LiBe⁵⁺ at a bond length of 0.7: a lower bound from the local energy of a Jastrow function, built term by term from a shortlist

Two electrons move around these fixed nuclei, with positions (x, y, z) in bohr:
  1: charge 4 at (0, 0, −0.208)
  2: charge 3 at (0, 0, 0.492)
E is the ground-state energy. In atomic units, without the constant repulsion between the nuclei, H = −∇²/2 + V, where ∇ acts on the coordinates of both electrons, u is the distance between them, and V is 1/u plus the sum over electrons and nuclei of −(charge)/(distance). Write Δ for ∇².
A variational calculation with many Gaussians gives −23.288, a little above E (computed). The task is to prove a lower bound without a basis set.

Terms that are alike share a coefficient, and are written as sums:
  Σ is over all the nuclei
  Σ_A is over nucleus 1
  Σ_B is over nucleus 2
  Σ_K is over the pair (1, 2), 0.70 apart
Inside a sum, a is an electron's distance from the first nucleus and b from the second. So |∇a| = 1 and Δa = 2/a, and c = ∇a·∇b is the cosine of the angle between the directions to the two nuclei. Also r² = x² + y² + z². A term for one electron stands for its sum over both.
Terms for both electrons depend on u and, inside a sum, on the electrons' distances a₁ and a₂ from the nucleus, on Hylleraas's coordinates s = a₁ + a₂ and t = a₁ − a₂, and on the scalar product h of their positions measured from it. In those terms p = a₁a₂, and c is instead h/p, the cosine of the angle between the electrons. Then
  |∇s|² = 2, |∇t|² = 2, |∇u|² = 2, |∇h|² = (s² + t²)/2, ∇s·∇t = 0, ∇s·∇u = s(1 − c)/u, ∇s·∇h = sc, ∇t·∇u = t(1 + c)/u, ∇t·∇h = −tc, ∇u·∇h = −u, Δs = 2s/p, Δt = −2t/p, Δu = 4/u, Δh = 0.
They may also use v = z/√(0.1 + r²), with a subscript for the electron.

The local energy of φ = exp(−S) is
  W = Hφ/φ = V + ΔS/2 − |∇S|²/2.
For any state ψ, integration by parts gives ⟨ψ|H − W|ψ⟩ = ∫|∇ψ − ψ∇φ/φ|²/2 ≥ 0, so E ≥ inf W (Barta's inequality). Here S must be finite inside the region. It may have cusps, but no kink across a surface, which would add a delta function to W. W is concave in the coefficients of S, so optimizing them is a convex problem with one constraint for each configuration, and only a few constraints are active. Adding a multiple of f to S changes W at the rate Δf/2 − ∇S·∇f. It can raise the best bound by at most its coefficient times the sum of these rates, weighted by the active constraints' Lagrange multipliers. Limits are for ε → 0⁺. Where W diverges, the constraint is that its leading coefficient is not negative, and the rates are those of that coefficient. The rates use the printed coefficients. Multipliers and optimized values are only computed. The multipliers add up to 1, apart from those where W diverges, and negligible ones are left out. “Proved” means that W ≥ the bound was verified for all configurations by interval arithmetic on boxes, with 1/r as a coordinate far away, and with each pole bounded through its coefficient. In six dimensions that is costly, so only the last S is proved. To keep it affordable, the optimization holds the coefficient of each pole at a nucleus above 0.048, and that of 1/u above 0.15. The proved bound is rounded down, and the gaps and the final percentage come from the printed energies.

Start with S = α Σ_A(a) + β Σ_B(a), a product of orbitals on all the nuclei. W's poles at the nuclei must not be negative, so α ≥ 4 and β ≥ 3. But far away all the ∇a are parallel, so |∇S|² tends to at least 98, and the best bound is only −49. S needs each cusp only near its own nucleus.

The first new term comes from a scan of logarithms and reciprocals of sums over the nuclei, with constants sized from the charges and the variational calculation. Every candidate in turn is added, with all the coefficients roughly optimized, and one is picked by how much of the gap to the computed E it closes, with a penalty for its length. The other candidates shown are sampled afterwards, favouring those that gain, but leaving out any that beat it or nearly tie.

Round 1. About 70 candidates are tried for a term γf, including these:
  f = ln(1.5 Σ_A(exp(−4a)) + Σ_B(exp(−4a))).
  f = ln(Σ(exp(−5a))), for which, with m for the sum, ∇m = Σ((−5 exp(−5a))∇a), Δm = Σ((25 − 10/a) exp(−5a)) and Δf = Δm/m − |∇m|²/m².
  f = ln(Σ(1/(2 + a)⁴)), for which, with m for the sum, ∇m = Σ((−4/(2 + a)⁵)∇a), Δm = Σ(20/(2 + a)⁶ − 8/(a(2 + a)⁵)) and Δf = Δm/m − |∇m|²/m².
  f = ln(2 Σ_A(exp(−2a)) + Σ_B(exp(−2a))).
  f = ln(0.1 Σ_A(exp(−2a)) + Σ_B(exp(−2a))).
With all the coefficients optimized again:
  f | best γ | bound
  ln(1.5 Σ_A(exp(−4a)) + Σ_B(exp(−4a))) | −0.71 | −25.4
  ln(Σ(exp(−5a))) | −0.50 | −26.1
  ln(Σ(1/(2 + a)⁴)) | −2.6 | −26.6
  ln(2 Σ_A(exp(−2a)) + Σ_B(exp(−2a))) | −2.5 | −24.6
  ln(0.1 Σ_A(exp(−2a)) + Σ_B(exp(−2a))) | −5.3 | −28.4
Keep ln(2 Σ_A(exp(−2a)) + Σ_B(exp(−2a))), so that S = α Σ_A(a) + β Σ_B(a) + γ ln(2 Σ_A(exp(−2a)) + Σ_B(exp(−2a))).
Refined further, the optimum has γ ≈ −2.46, β ≈ −0.1 and α ≈ −0.322, and before rounding gives inf W ≈ −24.66 (computed), which leaves a gap of 1.4 to the computed E.
At the optimum, the active constraint is:
  (1) electron 1 at (0.163, 0, −0.165), 0.17 from nucleus 1; electron 2 at (−0.355, 0, 0.539), 0.36 from nucleus 2; u ≈ 0.87: multiplier 1

Later terms often gain nothing until others are there, so a larger search, which is not shown, first makes a shortlist. From about 250 simple terms, sized in the same way, it adds many to S, picking each to reduce the mean square of W's shortfall below a goal near the computed E. It then drops the least useful of them until nine are left, and repeats the adding and dropping twice more.
The later rounds go back to the S of round 1, and only decide in what order to add these terms, and when to stop. Each optimizes roughly with every unused one, then fully with the three that look best, and keeps the best of those. Their pairs are tried too, and the best pair is kept instead if it does clearly better and none of the three gains much alone. Only then are the pairs shown, without near-ties. A few other terms are drawn at random for comparison. They are never kept, and are left out if they nearly tie with the best of the three, or beat it.

Round 2. The shortlist has nine candidates for a term δf, and these look best:
  f = Σ_B(u²/(0.3 + s)²), Δf = Σ_B(12/(0.3 + s)² − 8s(1 − c)/(0.3 + s)³ − 4su²/(p(0.3 + s)³) + 12u²/(0.3 + s)⁴).
  f = u/(1 + u), Δf = 4/(u(1 + u)) − 8/(1 + u)² + 4u/(1 + u)³.
  f = z/(0.3 + r²)², Δf = 24r²z/(0.3 + r²)⁴ − 20z/(0.3 + r²)³.
Others, for comparison:
  f = 1/Σ(a), for which, with m for the sum, ∇m = Σ((1)∇a), Δm = Σ(2/a) and Δf = 2|∇m|²/m³ − Δm/m².
  f = ln(0.7 Σ_A(exp(−4a)) + Σ_B(exp(−4a))).
  f = Σ_A(h²/(0.3 + s)⁴), Δf = Σ_A((s² + t²)/(0.3 + s)⁴ − 8h²s/(p(0.3 + s)⁵) − 16hsc/(0.3 + s)⁵ + 40h²/(0.3 + s)⁶).
With all the coefficients optimized again:
  f | rate at (1) | best δ | bound
  Σ_B(u²/(0.3 + s)²) | −3.1 | −0.047 | −24.53
  u/(1 + u) | −1.3 | −0.27 | −24.46
  z/(0.3 + r²)² | 24 | 0.0093 | −24.54
  1/Σ(a) | 3.0 | 0.023 | −24.62
  ln(0.7 Σ_A(exp(−4a)) + Σ_B(exp(−4a))) | −0.89 | −0.056 | −24.63
  Σ_A(h²/(0.3 + s)⁴) | 0.22 | 0.21 | −24.62
Keep u/(1 + u), so that S = α Σ_A(a) + β Σ_B(a) + γ ln(2 Σ_A(exp(−2a)) + Σ_B(exp(−2a))) + δu/(1 + u).
Refined further, the optimum has δ ≈ −0.282, γ ≈ −2.42, β ≈ −0.0452 and α ≈ −0.233, and before rounding gives inf W ≈ −24.46 (computed), which leaves a gap of 1.2.
At the optimum, the active constraint is:
  (1) electron 1 at (0.152, 0, −0.154), 0.16 from nucleus 1; electron 2 at (0.374, 0, 0.594), 0.39 from nucleus 2; u ≈ 0.78: multiplier 1

Round 3. The shortlist has eight candidates for a term ηf, and these look best:
  f = z/(0.3 + r²)².
  f = Σ_A(t²/(2 + s + u)²), Δf = Σ_A(4/(2 + s + u)² − 4t²/(p(2 + s + u)²) − 8t²(2 + c)/(u(2 + s + u)³) − 4st²/(p(2 + s + u)³) + 12st²(1 − c)/(u(2 + s + u)⁴) + 24t²/(2 + s + u)⁴).
  f = ln(Σ(exp(−4a))), for which, with m for the sum, ∇m = Σ((−4 exp(−4a))∇a), Δm = Σ((16 − 8/a) exp(−4a)) and Δf = Δm/m − |∇m|²/m².
Others, for comparison:
  f = ln(0.03 Σ_A(exp(−4a)) + Σ_B(exp(−4a))).
  f = Σ_A(ln(0.1 + a²)), Δf = Σ_A(6/(0.1 + a²) − 4a²/(0.1 + a²)²).
  f = ln(0.7 Σ_A(exp(−8a)) + Σ_B(exp(−8a))).
  f = Σ_B(1/(0.3 + a²)), Δf = Σ_B(8a²/(0.3 + a²)³ − 6/(0.3 + a²)²).
With all the coefficients optimized again:
  f | rate at (1) | best η | bound
  z/(0.3 + r²)² | 24 | 0.016 | −24.18
  Σ_A(t²/(2 + s + u)²) | −0.40 | −0.88 | −24.29
  ln(Σ(exp(−4a))) | −0.83 | −0.24 | −24.31
  ln(0.03 Σ_A(exp(−4a)) + Σ_B(exp(−4a))) | 1.9 | 0.12 | −24.31
  Σ_A(ln(0.1 + a²)) | 5.1 | 0.023 | −24.38
  ln(0.7 Σ_A(exp(−8a)) + Σ_B(exp(−8a))) | −6.3 | −0.036 | −24.26
  Σ_B(1/(0.3 + a²)) | 5.9 | 0.030 | −24.34
Keep z/(0.3 + r²)², so that S = α Σ_A(a) + β Σ_B(a) + γ ln(2 Σ_A(exp(−2a)) + Σ_B(exp(−2a))) + δu/(1 + u) + ηz/(0.3 + r²)².
Refined further, the optimum has η ≈ 0.0162, δ ≈ −0.326, γ ≈ −2.35, β ≈ 0.0323 and α ≈ −0.142, and before rounding gives inf W ≈ −24.18 (computed), which leaves a gap of 0.89.
At the optimum, the active constraints are:
  (1) electron 1 at (0.187, 0, −0.051), 0.24 from nucleus 1; electron 2 at (0.449, 0, 0.74), 0.51 from nucleus 2; u ≈ 0.83: multiplier 0.973
  (2) electron 1 at (0.38, 0, −0.31), 0.39 from nucleus 1; electron 2 at (−0.38, 0, 0.63), 0.40 from nucleus 2; u ≈ 1.2: multiplier 0.02
  (3) electron 1 at (0.31, 0, 0.62), 0.34 from nucleus 2; electron 2 at (0.33, 0, −0.29), 0.34 from nucleus 1; u ≈ 0.91: multiplier 0.007
  (4) electron 1 at (ε, 0, −0.208), on nucleus 1; electron 2 at (0.27, 0, −0.67), 0.54 from nucleus 1; u ≈ 0.54: εW → α − 1.78γ − 4 (to three digits), multiplier 2.3

Round 4. The shortlist has seven candidates for a term ζf, and these look best:
  f = Σ(h/(2 + s)²), Δf = Σ(−4hs/(p(2 + s)³) − 4sc/(2 + s)³ + 12h/(2 + s)⁴).
  f = Σ_K(b/(0.3 + a)), Δf = Σ_K(2/(b(0.3 + a)) − 2b/(a(0.3 + a)²) − 2c/(0.3 + a)² + 2b/(0.3 + a)³).
  f = Σ_A(t²/(2 + s + u)²).
Others, for comparison:
  f = Σ_B(ln(0.3 + a)), Δf = Σ_B(2/(a(0.3 + a)) − 1/(0.3 + a)²).
  f = Σ_B(t²/(0.3 + s)), Δf = Σ_B(4/(0.3 + s) − 4t²/(p(0.3 + s)) − 2st²/(p(0.3 + s)²) + 4t²/(0.3 + s)³).
  f = Σ_B(1/(0.3 + a²)).
  f = z²/√(0.3 + r²), Δf = −7z²/((0.3 + r²)√(0.3 + r²)) + 3r²z²/((0.3 + r²)²√(0.3 + r²)) + 2/√(0.3 + r²).
With all the coefficients optimized again:
  f | rates at (1), (2), (3), (4) | weighted sum | best ζ | bound
  Σ(h/(2 + s)²) | −0.47, 0.83, −0.091, 0 | −0.44 | −0.15 | −24.15
  Σ_K(b/(0.3 + a)) | 6.5, 0.84, 1.3, −7.8 | −12 | −0.016 | −24.06
  Σ_A(t²/(2 + s + u)²) | −0.26, 0.13, 0.096, −0.13 | −0.55 | −0.38 | −24.13
  Σ_B(ln(0.3 + a)) | −1.6, −5.2, −4.7, 0 | −1.7 | −0.052 | −24.12
  Σ_B(t²/(0.3 + s)) | 1.8, 1.3, 1.3, 0 | 1.8 | 0.034 | −24.14
  Σ_B(1/(0.3 + a²)) | 6.2, 12, 9.1, 0 | 6.3 | 0.011 | −24.14
  z²/√(0.3 + r²) | −0.62, −2.4, −2.6, 0 | −0.67 | −0.024 | −24.18
Keep Σ_K(b/(0.3 + a)), so that S = α Σ_A(a) + β Σ_B(a) + γ ln(2 Σ_A(exp(−2a)) + Σ_B(exp(−2a))) + δu/(1 + u) + ηz/(0.3 + r²)² + ζ Σ_K(b/(0.3 + a)).
Refined further, the optimum has ζ ≈ −0.0161, η ≈ 0.0208, δ ≈ −0.384, γ ≈ −2.29, β ≈ 0.151 and α ≈ −0.157, and before rounding gives inf W ≈ −24.06 (computed), which leaves a gap of 0.77.
At the optimum, the active constraints are:
  (1) electron 1 at (0.07, 0, −0.02), 0.20 from nucleus 1; electron 2 at (0.44, 0, 0.72), 0.50 from nucleus 2; u ≈ 0.83: multiplier 0.38
  (2) electron 1 at (0.06, 0, −0.09), 0.13 from nucleus 1; electron 2 at (0.31, 0, 0.51), 0.31 from nucleus 2; u ≈ 0.65: multiplier 0.26
  (3) electron 1 at (0.11, 0, −0.51), 0.32 from nucleus 1; electron 2 at (0.33, 0, 0.57), 0.34 from nucleus 2; u ≈ 1.1: multiplier 0.24
  (4) electron 1 at (0.1, 0, −0.33), 0.16 from nucleus 1; electron 2 at (0.65, 0, −0.79), 0.87 from nucleus 1; u ≈ 0.72: multiplier 0.12
  (5) electron 1 at (ε, 0, −0.208), on nucleus 1; electron 2 at (0.27, 0, −0.67), 0.54 from nucleus 1; u ≈ 0.54: εW → α − 1.78γ − 7.78ζ − 4 (to three digits), multiplier 0.64

Round 5. The shortlist has six candidates for a term κf, and these look best:
  f = Σ_A(t²/(2 + s + u)²).
  f = Σ_B(u²/(0.3 + s)²).
  f = ln(Σ(exp(−4a))).
Others, for comparison:
  f = ln(Σ(1/(0.5 + a²))), for which, with m for the sum, ∇m = Σ((−2a/(0.5 + a²)²)∇a), Δm = Σ(8a²/(0.5 + a²)³ − 6/(0.5 + a²)²) and Δf = Δm/m − |∇m|²/m².
  f = Σ_K(ln(a + b)), Δf = Σ_K(2/(a(a + b)) + 2/(b(a + b)) − 2(1 + c)/(a + b)²).
  f = Σ(1/(0.3 + s)), Δf = Σ(4/(0.3 + s)³ − 2s/(p(0.3 + s)²)).
With all the coefficients optimized again:
  f | rates at (1), (2), (3), (4), (5) | weighted sum | best κ | bound
  Σ_A(t²/(2 + s + u)²) | −0.46, −0.64, 0.15, −0.46, −0.13 | −0.44 | −0.27 | −24.03
  Σ_B(u²/(0.3 + s)²) | 0.22, 1.8, −1.3, 1.4, 0 | 0.41 | no gain (meaning under about 1% of what is left to gain)
  ln(Σ(exp(−4a))) | 3.76, −10.9, 10.8, 7.85, −3.77 | −0.28 | no gain
  ln(Σ(1/(0.5 + a²))) | −0.94, −4.0, 2.8, 4.0, 0 | −0.25 | no gain
  Σ_K(ln(a + b)) | 4.6, 8.7, −8.4, −6.4, 1.4 | 2.1 | 0.016 | −24.04
  Σ(1/(0.3 + s)) | 0.503, −2.35, 4.31, 2.84, −1.43 | 0.040 | no gain
Some pairs, as κf + νg:
  f | g | best κ, ν | bound
  Σ_B(u²/(0.3 + s)²) | ln(Σ(exp(−4a))) | 0.019, −0.0075 | −24.05
  Σ_A(t²/(2 + s + u)²) | Σ_B(u²/(0.3 + s)²) | −0.46, 0.030 | −24.00
  Σ_A(t²/(2 + s + u)²) | ln(Σ(exp(−4a))) | −0.65, −0.14 | −23.89
Keep Σ_A(t²/(2 + s + u)²) and ln(Σ(exp(−4a))), so that S = α Σ_A(a) + β Σ_B(a) + γ ln(2 Σ_A(exp(−2a)) + Σ_B(exp(−2a))) + δu/(1 + u) + ηz/(0.3 + r²)² + ζ Σ_K(b/(0.3 + a)) + κ Σ_A(t²/(2 + s + u)²) + ν ln(Σ(exp(−4a))).
Refined further, the optimum has ν ≈ −0.145, κ ≈ −0.663, ζ ≈ −0.0199, η ≈ 0.0122, δ ≈ −0.367, γ ≈ −1.8, β ≈ 0.192 and α ≈ 0.147, and before rounding gives inf W ≈ −23.89 (computed), which leaves a gap of 0.60.
At the optimum, the active constraints are:
  (1) electron 1 at (0.19, 0, −0.37), 0.25 from nucleus 1; electron 2 at (0.27, 0, 0.62), 0.30 from nucleus 2; u ≈ 0.99: multiplier 0.37
  (2) electron 1 at (0.1, 0, −0.11), 0.14 from nucleus 1; electron 2 at (0.24, 0, 0.21), 0.37 from nucleus 2; u ≈ 0.35: multiplier 0.24
  (3) electron 1 at (0.18, 0, −0.09), 0.22 from nucleus 1; electron 2 at (0.3, 0, 0.52), 0.30 from nucleus 2; u ≈ 0.62: multiplier 0.14
  (4) electron 1 at (−0.07, 0, −0.51), 0.31 from nucleus 1; electron 2 at (0.17, 0, 0.12), 0.37 from nucleus 1; u ≈ 0.67: multiplier 0.13
  (5) electron 1 at (0.42, 0, −0.06), 0.45 from nucleus 1; electron 2 at (−0.42, 0, −0.06), 0.45 from nucleus 1; u ≈ 0.84: multiplier 0.12
  (6) electron 1 at (ε, 0, −0.208), on nucleus 1; electron 2 at (0.6/ε, 0, 0.8/ε), far away: εW → α − 1.78γ − 7.78ζ − 3.77ν − 4 (to three digits), multiplier 0.51

Round 6. The shortlist has four candidates for a term τf, and these look best:
  f = Σ_A(t²u/(0.3 + s)³), Δf = Σ_A(4t²(2 + c)/(u(0.3 + s)³) + 4u/(0.3 + s)³ − 4t²u/(p(0.3 + s)³) + 6st²(c − 1)/(u(0.3 + s)⁴) − 6st²u/(p(0.3 + s)⁴) + 24t²u/(0.3 + s)⁵).
  f = (v₁ − v₂)²/(0.5 + u).
  f = Σ_B(u²/(0.3 + s)²).
With all the coefficients optimized again:
  f | rates at (1), (2), (3), (4), (5), (6) | weighted sum | best τ | bound
  Σ_A(t²u/(0.3 + s)³) | 0.69, 2.7, 1.7, 1.6, 1.0, 0 | 1.5 | 0.086 | −23.82
  (v₁ − v₂)²/(0.5 + u) | −10, −6.8, −0.64, −17, 5.2, 0 | −7.0 | −0.017 | −23.85
  Σ_B(u²/(0.3 + s)²) | −1.1, 3.8, 2.5, −0.47, −2.3, 0 | 0.52 | no gain
Keep Σ_A(t²u/(0.3 + s)³), so that S = α Σ_A(a) + β Σ_B(a) + γ ln(2 Σ_A(exp(−2a)) + Σ_B(exp(−2a))) + δu/(1 + u) + ηz/(0.3 + r²)² + ζ Σ_K(b/(0.3 + a)) + κ Σ_A(t²/(2 + s + u)²) + ν ln(Σ(exp(−4a))) + τ Σ_A(t²u/(0.3 + s)³).
Refined further, the optimum has τ ≈ 0.0897, ν ≈ −0.123, κ ≈ −1.06, ζ ≈ −0.0241, η ≈ 0.012, δ ≈ −0.385, γ ≈ −1.88, β ≈ 0.164 and α ≈ 0.0744, and before rounding gives inf W ≈ −23.82 (computed), which leaves a gap of 0.53.
At the optimum, the active constraints are:
  (1) electron 1 at (−0.062, 0.001, −0.382), 0.18 from nucleus 1; electron 2 at (0.29, 0, 0.645), 0.33 from nucleus 2; u ≈ 1.1: multiplier 0.38
  (2) electron 1 at (0.102, 0, −0.075), 0.17 from nucleus 1; electron 2 at (0.14, 0, 0.22), 0.31 from nucleus 2; u ≈ 0.30: multiplier 0.23
  (3) electron 1 at (0.39, 0, −0.02), 0.43 from nucleus 1; electron 2 at (−0.4, 0, −0.04), 0.43 from nucleus 1; u ≈ 0.79: multiplier 0.18
  (4) electron 1 at (0.24, 0, 0.43), 0.25 from nucleus 2; electron 2 at (0.26, 0, −0.15), 0.27 from nucleus 1; u ≈ 0.58: multiplier 0.14
  (5) electron 1 at (0.29, 0, 0.04), 0.38 from nucleus 1; electron 2 at (−0.47, 0, −0.15), 0.47 from nucleus 1; u ≈ 0.78: multiplier 0.07
  (6) electron 1 at (ε, 0, −0.208), on nucleus 1; electron 2 at (0.14, 0, −0.64), 0.45 from nucleus 1; u ≈ 0.45: εW → α − 1.78γ − 7.78ζ − 0.124κ − 3.77ν − 1.83τ − 4 (to three digits), multiplier 0.35

Round 7. The shortlist has three candidates for a term ξf:
  f = (v₁ − v₂)²/(0.5 + u).
  f = Σ(h/(2 + s)²).
  f = Σ_B(u²/(0.3 + s)²).
Others, for comparison:
  f = Σ_B(t²/(0.3 + s + u)), Δf = Σ_B(4/(0.3 + s + u) − 4t²/(p(0.3 + s + u)) − 4t²(2 + c)/(u(0.3 + s + u)²) − 2st²/(p(0.3 + s + u)²) + 4st²(1 − c)/(u(0.3 + s + u)³) + 8t²/(0.3 + s + u)³).
  f = Σ_A(a²/(0.3 + a)), Δf = Σ_A(6/(0.3 + a) − 6a/(0.3 + a)² + 2a²/(0.3 + a)³).
  f = Σ_B(t²/(0.5 + s)³), Δf = Σ_B(4/(0.5 + s)³ − 4t²/(p(0.5 + s)³) − 6st²/(p(0.5 + s)⁴) + 24t²/(0.5 + s)⁵).
With all the coefficients optimized again:
  f | rates at (1), (2), (3), (4), (5), (6) | weighted sum | best ξ | bound
  (v₁ − v₂)²/(0.5 + u) | −13, −8.7, 6.0, −7.5, 4.8, 0 | −6.6 | −0.020 | −23.75
  Σ(h/(2 + s)²) | 0.88, −0.42, 0.63, −0.43, 0.59, 0 | 0.33 | 0.075 | −23.80
  Σ_B(u²/(0.3 + s)²) | −3.0, 4.6, −2.3, 2.9, −2.1, 0 | −0.24 | no gain
  Σ_B(t²/(0.3 + s + u)) | 0.33, 0.76, 0.83, 0.18, 0.35, 0 | 0.50 | 0.030 | −23.81
  Σ_A(a²/(0.3 + a)) | −0.87, 3.7, −1.5, 0.053, −1.3, 0 | 0.17 | 0.13 | −23.81
  Σ_B(t²/(0.5 + s)³) | 0.58, 0.68, 0.34, 0.54, 0.16, 0 | 0.52 | 0.051 | −23.79
Keep (v₁ − v₂)²/(0.5 + u), so that S = α Σ_A(a) + β Σ_B(a) + γ ln(2 Σ_A(exp(−2a)) + Σ_B(exp(−2a))) + δu/(1 + u) + ηz/(0.3 + r²)² + ζ Σ_K(b/(0.3 + a)) + κ Σ_A(t²/(2 + s + u)²) + ν ln(Σ(exp(−4a))) + τ Σ_A(t²u/(0.3 + s)³) + ξ(v₁ − v₂)²/(0.5 + u).
Refined further, the optimum has ξ ≈ −0.02, τ ≈ 0.103, ν ≈ −0.107, κ ≈ −1.53, ζ ≈ −0.0296, η ≈ 0.00957, δ ≈ −0.42, γ ≈ −1.86, β ≈ 0.226 and α ≈ 0.0992, and before rounding gives inf W ≈ −23.75 (computed), which leaves a gap of 0.46.
At the optimum, the active constraints are:
  (1) electron 1 at (−0.139, 0, −0.357), 0.20 from nucleus 1; electron 2 at (0.341, 0, 0.64), 0.37 from nucleus 2; u ≈ 1.1: multiplier 0.52
  (2) electron 1 at (0.19, 0, 0.39), 0.22 from nucleus 2; electron 2 at (0.11, 0, 0), 0.24 from nucleus 1; u ≈ 0.40: multiplier 0.16
  (3) electron 1 at (−0.32, 0, −0.03), 0.37 from nucleus 1; electron 2 at (0.32, 0, −0.03), 0.37 from nucleus 1; u ≈ 0.64: multiplier 0.16
  (4) electron 1 at (0.06, 0, −0.04), 0.18 from nucleus 1; electron 2 at (0.26, 0, 0.13), 0.43 from nucleus 1; u ≈ 0.26: multiplier 0.16
  (5) electron 1 at (ε, 0, −0.208), on nucleus 1; electron 2 at (0.22, 0, 0.09), 0.37 from nucleus 1; u ≈ 0.37: εW → α − 1.78γ − 7.78ζ − 0.112κ − 3.77ν − 1.67τ − 4 (to three digits), multiplier 0.32
  (6) electron 1 at (ε, 0, −0.208), on nucleus 1; electron 2 at (0.6/ε, 0, 0.8/ε), far away: εW → α − 1.78γ − 7.78ζ − 3.77ν − 4 (to three digits), multiplier 0.12

Round 8. The shortlist has two candidates for a term θf:
  f = Σ_B(u²/(0.3 + s)²).
  f = Σ(h/(2 + s)²).
Others, for comparison:
  f = ln(10 Σ_A(exp(−8a)) + Σ_B(exp(−8a))).
  f = Σ(h/(0.5 + s)³), Δf = Σ(−6hs/(p(0.5 + s)⁴) − 6sc/(0.5 + s)⁴ + 24h/(0.5 + s)⁵).
  f = Σ_A(t²/((1 + s)²(1 + u))), Δf = Σ_A(4/((1 + s)²(1 + u)) − 4t²/(p(1 + s)²(1 + u)) − 4t²(2 + c)/(u(1 + s)²(1 + u)²) + 4t²/((1 + s)²(1 + u)³) − 4st²/(p(1 + s)³(1 + u)) + 4st²(1 − c)/(u(1 + s)³(1 + u)²) + 12t²/((1 + s)⁴(1 + u))).
  f = Σ_B(t²/(0.5 + s + u)²), Δf = Σ_B(4/(0.5 + s + u)² − 4t²/(p(0.5 + s + u)²) − 8t²(2 + c)/(u(0.5 + s + u)³) − 4st²/(p(0.5 + s + u)³) + 12st²(1 − c)/(u(0.5 + s + u)⁴) + 24t²/(0.5 + s + u)⁴).
With all the coefficients optimized again:
  f | rates at (1), (2), (3), (4), (5), (6) | weighted sum | best θ | bound
  Σ_B(u²/(0.3 + s)²) | −3.1, 5.2, −1.6, 3.4, 0, 0 | −0.49 | no gain
  Σ(h/(2 + s)²) | 0.89, −0.46, 0.52, −0.36, 0, 0 | 0.41 | 0.25 | −23.69
  ln(10 Σ_A(exp(−8a)) + Σ_B(exp(−8a))) | 8.6, −9.4, 9.7, −17, −8.0, −8.0 | −1.7 | no gain
  Σ(h/(0.5 + s)³) | 1.9, −2.5, 1.6, −2.9, 0, 0 | 0.38 | 0.059 | −23.74
  Σ_A(t²/((1 + s)²(1 + u))) | 0.17, −0.080, 0.41, −0.074, −0.37, 0 | 0.011 | no gain
  Σ_B(t²/(0.5 + s + u)²) | 0.34, 0.44, 0.36, 0.76, 0, 0 | 0.43 | 0.11 | −23.72
Keep Σ(h/(2 + s)²), so that S = α Σ_A(a) + β Σ_B(a) + γ ln(2 Σ_A(exp(−2a)) + Σ_B(exp(−2a))) + δu/(1 + u) + ηz/(0.3 + r²)² + ζ Σ_K(b/(0.3 + a)) + κ Σ_A(t²/(2 + s + u)²) + ν ln(Σ(exp(−4a))) + τ Σ_A(t²u/(0.3 + s)³) + ξ(v₁ − v₂)²/(0.5 + u) + θ Σ(h/(2 + s)²).
Refined further, the optimum has θ ≈ 0.25, ξ ≈ −0.0189, τ ≈ 0.118, ν ≈ −0.135, κ ≈ −1.56, ζ ≈ −0.0375, η ≈ 0.0109, δ ≈ −0.385, γ ≈ −1.74, β ≈ 0.291 and α ≈ 0.177, and before rounding gives inf W ≈ −23.69 (computed), which leaves a gap of 0.40.
At the optimum, the active constraints are:
  (1) electron 1 at (0.26, 0, 0.5), 0.26 from nucleus 2; electron 2 at (0.32, 0, −0.2), 0.32 from nucleus 1; u ≈ 0.70: multiplier 0.39
  (2) electron 1 at (−0.03, 0, −0.02), 0.19 from nucleus 1; electron 2 at (0.3, 0, 0.1), 0.43 from nucleus 1; u ≈ 0.35: multiplier 0.31
  (3) electron 1 at (−0.01, 0, −0.38), 0.17 from nucleus 1; electron 2 at (0.36, 0, 0.64), 0.39 from nucleus 2; u ≈ 1.1: multiplier 0.24
  (4) electron 1 at (0, 0, −0.36), 0.15 from nucleus 1; electron 2 at (0, 0, −0.67), 0.46 from nucleus 1; u ≈ 0.31: multiplier 0.03
  (5) electron 1 at (0, 0, −0.29), 0.082 from nucleus 1; electron 2 at (0.2/ε, 0, −1/ε), far away: multiplier 0.03
  (6) electron 1 at (ε, 0, −0.208), on nucleus 1; electron 2 at (0.18, 0, −0.58), 0.41 from nucleus 1; u ≈ 0.41: εW → α − 1.78γ − 7.78ζ − 0.119κ − 3.77ν − 1.76τ − 4 (to three digits), multiplier 0.31

Round 9. The shortlist has one candidate for a term ωf:
  f = Σ_B(u²/(0.3 + s)²).
Others, for comparison:
  f = ln(30 Σ_A(exp(−8a)) + Σ_B(exp(−8a))).
  f = Σ_B(t²/(0.5 + s + u)²).
With all the coefficients optimized again:
  f | rates at (1), (2), (3), (4), (5), (6) | weighted sum | best ω | bound
  Σ_B(u²/(0.3 + s)²) | 1.8, 1.8, −2.1, 1.3, 0, 0 | 0.80 | 0.058 | −23.66
  ln(30 Σ_A(exp(−8a)) + Σ_B(exp(−8a))) | 18.1, −18.0, 6.79, 3.24, −25.0, −8.00 | −0.024 | no gain
  Σ_B(t²/(0.5 + s + u)²) | 0.11, 0.62, 0.27, 0.18, 0, 0 | 0.31 | 0.095 | −23.67
Keep Σ_B(u²/(0.3 + s)²), so that S = α Σ_A(a) + β Σ_B(a) + γ ln(2 Σ_A(exp(−2a)) + Σ_B(exp(−2a))) + δu/(1 + u) + ηz/(0.3 + r²)² + ζ Σ_K(b/(0.3 + a)) + κ Σ_A(t²/(2 + s + u)²) + ν ln(Σ(exp(−4a))) + τ Σ_A(t²u/(0.3 + s)³) + ξ(v₁ − v₂)²/(0.5 + u) + θ Σ(h/(2 + s)²) + ω Σ_B(u²/(0.3 + s)²).
Refined further, the optimum has ω ≈ 0.0592, θ ≈ 0.402, ξ ≈ −0.0148, τ ≈ 0.136, ν ≈ −0.119, κ ≈ −1.68, ζ ≈ −0.0395, η ≈ 0.0113, δ ≈ −0.412, γ ≈ −1.82, β ≈ 0.264 and α ≈ 0.088, and before rounding gives inf W ≈ −23.66 (computed), which leaves a gap of 0.37.

With the coefficients rounded one at a time, optimizing the rest again, and with room left for the interval arithmetic,
  S = 0.09 Σ_A(a) + 0.27 Σ_B(a) − 1.82 ln(2 Σ_A(exp(−2a)) + Σ_B(exp(−2a))) − 0.41u/(1 + u) + 0.012z/(0.3 + r²)² − 0.04 Σ_K(b/(0.3 + a)) − 1.7 Σ_A(t²/(2 + s + u)²) − 0.12 ln(Σ(exp(−4a))) + 0.14 Σ_A(t²u/(0.3 + s)³) − 0.015(v₁ − v₂)²/(0.5 + u) + 0.4 Σ(h/(2 + s)²) + 0.06 Σ_B(u²/(0.3 + s)²)
is proved to give E ≥ −23.7. Without the electrons' repulsion the energy would be −25.48 (computed), so the bound recovers about 81% of what the repulsion adds.